A moment bootstrap for the Hubbard model on the edge-centred cubic lattice at n = 7/8

Spin-½ electrons move on an infinite three-dimensional lattice with sites A, B, C and D in each cell. Each cell's bonds, with the far end's cell offset in brackets, are A–B, A–C, A–D, B–A(1,0,0), C–A(0,1,0), D–A(0,0,1). Coordination numbers are 6 for A, and 2 for B, C and D.

  H = −Σ_bonds t T_ij + Σ_sites U d_i,

with T_ij = Σ_σ (c†_iσ c_jσ + h.c.), n_i = n_i↑ + n_i↓ and d_i = n_i↑ n_i↓. Here t = 1 and U = 3. There are n = 7/8 electrons per site, or 7/2 per cell, and e is the ground-state energy per site. Which families of operators raise the lower bound on e most?

Bounds on e are rounded outwards (lower ones down, upper ones up). Gaps and percentages come from the rounded bounds.

For any operators O_a, the matrix ⟨O_a† O_b⟩ is positive semidefinite. The expectation values (moments) of a ground state averaged over the symmetries of H obey this. So the least energy of all symmetric moments that do, and that have the given density, is a lower bound, which a sum of squares certifies. Sites are named by position, so B100 is site B of cell (1,0,0). The equations of motion
  [c↑(A111), H] = −[c↑(B011) + c↑(C101) + c↑(D110) + c↑(B111) + c↑(C111) + c↑(D111)] + 3 n↓(A111) c↑(A111),
  [c↑(B000), H] = −[c↑(A000) + c↑(A100)] + 3 n↓(B000) c↑(B000)
suggest which O to try.

Positive density matrices on single bonds, kept throughout, give e ≥ −2.3713. At that optimum the amplitudes g = ⟨c†_i↑ c_j↑⟩ around site A have Σg² = 6 × 0.4724² ≈ 1.339, above Pauli's limit ⟨n↑⟩(1 − ⟨n↑⟩) = 0.625 × 0.375 ≈ 0.234. Operators are taken from windows: those of radius 0 to 3, counted in bonds, around the site A000 hold 1, 7, 13 and 43 sites. Taking as O every c_i and c†_i in the largest window gives −1.1632. That optimum has Σg² = 6 × 0.199² ≈ 0.238. The site is empty, spin up, spin down or doubly occupied with probabilities 0.094, 0.4365, 0.4365 and 0.033, for which Cauchy–Schwarz allows 0.4365(√0.094 + √0.033)² ≈ 0.104, so no state has these moments. Adding b_iσ = (2n_i,−σ − 1)c_iσ gives −0.9894. With windows of radius 0, 1, 2 and 3 this bound is −2.3713, −1.0378, −1.0095 and −0.9894.

Upper bounds come from trial states. Uncorrelated sites, filled at random so as to minimize just the on-site terms, have energy 0. A Hartree–Fock state in a doubled cell (local spins up to 0.38, a net spin of 0.06 per site, densities that differ by up to 0.18 on equivalent sites) gives e ≤ −0.8109. Separate rods holding 5/6 of the bonds, in matrix-product states of bond dimension 50, give e ≤ −0.6882. A gap is the distance from a lower bound to −0.8109, relative to the energy 0.8109 gained over the uncorrelated sites.

Each round now tries every remaining family and keeps the best. One-site operators fill the window of radius 3, and the others that of radius 2, which has 12 bonds. Here a pair i, j is a bond; a triple i, j, k is any three connected sites; l is two bonds from i; ñ_i = n_i − 1; S is the spin. Adjoints and all spin components are included. The 4-site ρ is the density matrix of the sites A000 B000 C000 D000. A ground state also has ⟨[H, O]⟩ = 0, which is tried for number-conserving O of low degree whose equation needs no new moments. Trials above a size limit were skipped. Each entry is the rise of the rounded lower bound, in percent of the distance 0.1785 from −0.9894 to the upper bound, and 0 stands for anything under 0.05.
family | new moments at first | round 1 | round 2 | round 3 | round 4 | round 5
{n_i, n_i², S_i, c†_i c_j} | 198 | 0 | 0 | 0.1 | 0 | 0.3
{c_i c_i, c_i c_j} | 60 | 0 | 0 | 0 | 0 | 0
ñ_i c_j | 106 | 4.0 | 3.2 | 1.0 | 0.4 | kept
S_i c_j | 120 | 34.8 | kept | kept | kept | kept
c†_i c_j c_j | 106 | 2.8 | 1.5 | 0.4 | 0.2 | 0.3
S_i S_j | 18 | 0.1 | 0 | 0 | 0 | 0
{c†_i b_j, b†_i b_j} | 153 | 0 | 0 | 0 | 0 | 0
S_i b_j | 120 | 5.7 | 2.1 | 2.0 | kept | kept
c†_i c_j c_k | 573 | 6.6 | 4.1 | not tried | not tried | not tried
c†_i c_l | 46 | 0 | 0 | 0 | 0 | 0
ñ_i c_l | 164 | 1.5 | 0.1 | 0.2 | 0.1 | 1.1
S_i c_l | 183 | 19.7 | 9.2 | kept | kept | kept
4-site ρ | 195 | 2.4 | 1.7 | 0.1 | 0.1 | 0.1
⟨[H, O]⟩ = 0 | 0 | 3.2 | 0.6 | 0.2 | 0.3 | 0.3
Once ñ_i c_j is in, the gain from ñ_i c_l grows from 0.1% to 1.1%.

In the ladder each row adds to those above it. The last columns are some uncertified means at one optimum. Sums and limits use their unrounded values.
added | moments | largest matrix | seconds for this solve alone | lower bound | gap | d_i on A | d_i on B, C and D | T_ij | S_i·S_j | Σg² | its Cauchy–Schwarz limit
bonds only | 14 | 4 | <0.1 | −2.3713 | 192% | 0.342 | 0.092 | 1.889 | −0.425 | 1.339 | 0.223
c_i | 40 | 43 | <0.1 | −1.1632 | 43% | 0.033 | 0.004 | 0.797 | −0.567 | 0.238 | 0.104
b_i | 101 | 86 | 0.3 | −0.9894 | 22% | 0.127 | 0.028 | 0.764 | −0.335 | 0.219 | 0.234
S_i c_j | 221 | 110 | 0.7 | −0.9272 | 14% | 0.130 | 0.042 | 0.746 | −0.121 | 0.209 | 0.233
S_i c_l | 447 | 152 | 2 | −0.9108 | 12% | 0.136 | 0.046 | 0.744 | −0.084 | 0.207 | 0.233
S_i b_j | 660 | 176 | 6 | −0.9073 | 12% | 0.140 | 0.047 | 0.745 | −0.084 | 0.208 | 0.235
ñ_i c_j | 845 | 200 | 8 | −0.9065 | 12% | 0.141 | 0.047 | 0.745 | −0.083 | 0.208 | 0.235
ñ_i c_l | 1099 | 242 | 13 | −0.9046 | 12% | 0.141 | 0.047 | 0.743 | −0.082 | 0.207 | 0.235
A spin with six neighbours has Σ_j S_i·S_j ≥ −2. In the row 'b_i', site A holds a spin with probability 0.574, which allows −1.148, yet the sum is −2.012. The later rows respect this to 0.01 at that site.

From the bound −0.9046 after round 5, leaving out c_i costs 0.0944; b_i costs 0.0857; S_i c_j costs 0.0368; S_i c_l costs 0.0144; ñ_i c_j costs 0.0025; S_i b_j costs 0.0023; ñ_i c_l costs 0.0019.

The gap 0.0937 of the best bound splits among the terms of H by the difference of their uncertified means:
term | coefficient per site | mean in the bound | in the best trial state | part of the gap
d_i on A | 0.75 | 0.1412 | 0.1928 | 0.039
d_i on B, C and D | 2.25 | 0.0465 | 0.0725 | 0.059
T_ij | −1.5 | 0.7434 | 0.7458 | −0.004

Result: −0.9046 ≤ e ≤ −0.8109, a gap of 12%.